Weighted Anderson clusters for the spin-(½, 3/2) Heisenberg two-leg ladder with biquadratic exchange

Each cell n ∈ ℤ has spins aₙ and bₙ of lengths ½ and 3/2 (ħ = 1), and

H = Σₙ [aₙ·aₙ₊₁ + bₙ·bₙ₊₁ + 0.25 aₙ·bₙ − 0.5 (bₙ·bₙ₊₁)²].

Bound the ground-state energy per cell, e, by sharing each coupling among its copies in a finite cluster, equally and then optimally.

Gaps come from the printed, rounded bounds.

If the translates of K add up to H, then e is at least K's lowest level. All bounds are verified and rounded outwards. On the consecutive sites a₁, b₁, a₂, b₂ (written a₁…b₂), equal shares give

K = a₁·a₂ + b₁·b₂ + (1/8) (a₁·b₁ + a₂·b₂) − (1/2) (b₁·b₂)².

For total spin 0, with a₁ + b₁ of length 1 or 2, the matrix is [[−137/16, −21√15/32], [−21√15/32, −75/8]]. The sectors of K begin at −11.543 for total spin 0 (2 multiplets), −10.537 for 1 (4), −6.223 for 2 (4), −1.060 for 3 (3) and 0.15625 for 4 (1). So e ≥ −11.543.

On a₁…b₃, equal shares give

K = (1/2) (a₁·a₂ + a₂·a₃ + b₁·b₂ + b₂·b₃) + (1/12) (a₁·b₁ + a₂·b₂ + a₃·b₃) − (1/4) [(b₁·b₂)² + (b₂·b₃)²].

The lowest sectors of K begin at −7.873 for total spin 0 (8 multiplets), −8.6571 for 1 (21), −8.462 for 2 (25) and −7.707 for 3 (20). So e ≥ −8.658.

The lowest multiplet has ⟨a₁·b₁⟩ = −0.74, ⟨a₂·b₂⟩ = −0.36 and ⟨a₃·b₃⟩ = −0.74. To first order, moving part of a positive coupling to a copy with a higher mean raises the level. Optimizing and rounding gives

K = 0.5 a₁·a₂ + 0.5 a₂·a₃ + 0.5 b₁·b₂ + 0.5 b₂·b₃ − 0.05 a₁·b₁ + 0.35 a₂·b₂ − 0.05 a₃·b₃ − 0.25 (b₁·b₂)² − 0.25 (b₂·b₃)².

The lowest sectors of K begin at −7.430 for total spin 0, −8.5682 for 1, −8.553 for 2 and −8.009 for 3. So e ≥ −8.569. This cluster's −8.562 in the table below uses the shares before rounding.

Matrix-product states of bond dimension χ give e ≤ −7.385 (χ = 2), −7.733 (χ = 4), −7.881 (χ = 8), −7.947 (χ = 16), −7.960 (χ = 32) and −7.964 (χ = 48). For 7 of the 12 clusters tried, picked by their results, the table has the lower bound with equal shares, that level's total spin, and the bound with optimized shares. A gap is the distance to −7.964 as a fraction of that bound's depth below the infinite-temperature energy of −2.34375.

cluster | spins | states | equal shares | total spin | gap | optimized | gap | time
a₁…b₂ | 4 | 64 | −11.543 | 0 | 64% | −11.543 | 64% | 0.01 s
b₁…b₃ | 5 | 256 | −8.799 | 3/2 | 15% | −8.793 | 15% | 0.04 s
a₁…b₃ | 6 | 512 | −8.658 | 1 | 12% | −8.562 | 11% | 0.03 s
b₁…b₄ | 7 | 2048 | −8.948 | ½ | 18% | −8.553 | 10% | 0.2 s
a₁…b₄ | 8 | 4096 | −8.986 | 0 | 18% | −8.552 | 10% | 1 s
a₁…a₅ | 9 | 8192 | −8.928 | ½ | 17% | −8.523 | 9.9% | 1 s
b₁…b₅ | 9 | 16384 | −8.426 | 3/2 | 8.2% | −8.229 | 4.7% | 2 s

So −8.229 ≤ e ≤ −7.964. The lower bound comes from the row b₁…b₅, by a separate certificate that is not printed. On b₁…b₄ optimizing gains 0.395. With the rest kept equal, reweighting aₙ·aₙ₊₁ and bₙ·bₙ₊₁ alone recovers 97% of the unrounded gain; aₙ·bₙ alone, 0.2%; (bₙ·bₙ₊₁)² alone, 97% (separate gains need not add up).

On b₁…b₅, the rounded shares below, listed from left to right, prove e ≥ −8.236. This cluster's −8.229 in the table above uses the shares before rounding. At the optimum, some state of the lowest level gives all copies of a term one mean. The means are uncertified.

term | copies' means at equal shares | new shares | common mean at the optimum | trial state
aₙ·aₙ₊₁ | −0.60, −0.30, −0.60 | 0.34, 0.5, 0.16 | −0.473 | −0.425
bₙ·bₙ₊₁ | −3.21, −2.47, −2.50, −3.19 | 0.11, 0.39, 0.39, 0.11 | −2.814 | −2.742
aₙ·bₙ | −0.36, −0.44, −0.35, −0.50 | 0.06, 0.12, 0.14, −0.07 | −0.391 | −0.486
(bₙ·bₙ₊₁)² | 11.25, 8.67, 8.75, 11.16 | −0.1, −0.15, −0.15, −0.1 | 9.689 | 9.351

Periodic rings have the uncertified energies per cell −6.0653 for 3 cells (above [−8.229, −7.964]), −8.5460 for 4 (below) and −7.0948 for 5 (above).

With coupling J on (bₙ·bₙ₊₁)², the cluster a₁…b₃ has these rounded best shares. The upper bounds use χ ≤ 16.

J | equal-share bound | shares of aₙ·aₙ₊₁ | bₙ·bₙ₊₁ | aₙ·bₙ | (bₙ·bₙ₊₁)² | e ≥ | e ≤
−0.25 | −6.130 | 0.5, 0.5 | 0.5, 0.5 | −0.05, 0.35, −0.05 | −0.125, −0.125 | −6.048 | −5.631
−0.75 | −11.211 | 0.5, 0.5 | 0.5, 0.5 | −0.05, 0.35, −0.05 | −0.375, −0.375 | −11.118 | −10.291
−1 | −13.778 | 0.5, 0.5 | 0.5, 0.5 | −0.05, 0.35, −0.05 | −0.5, −0.5 | −13.682 | −12.653
−1.5 | −18.937 | 0.5, 0.5 | 0.5, 0.5 | −0.05, 0.35, −0.05 | −0.75, −0.75 | −18.837 | −17.407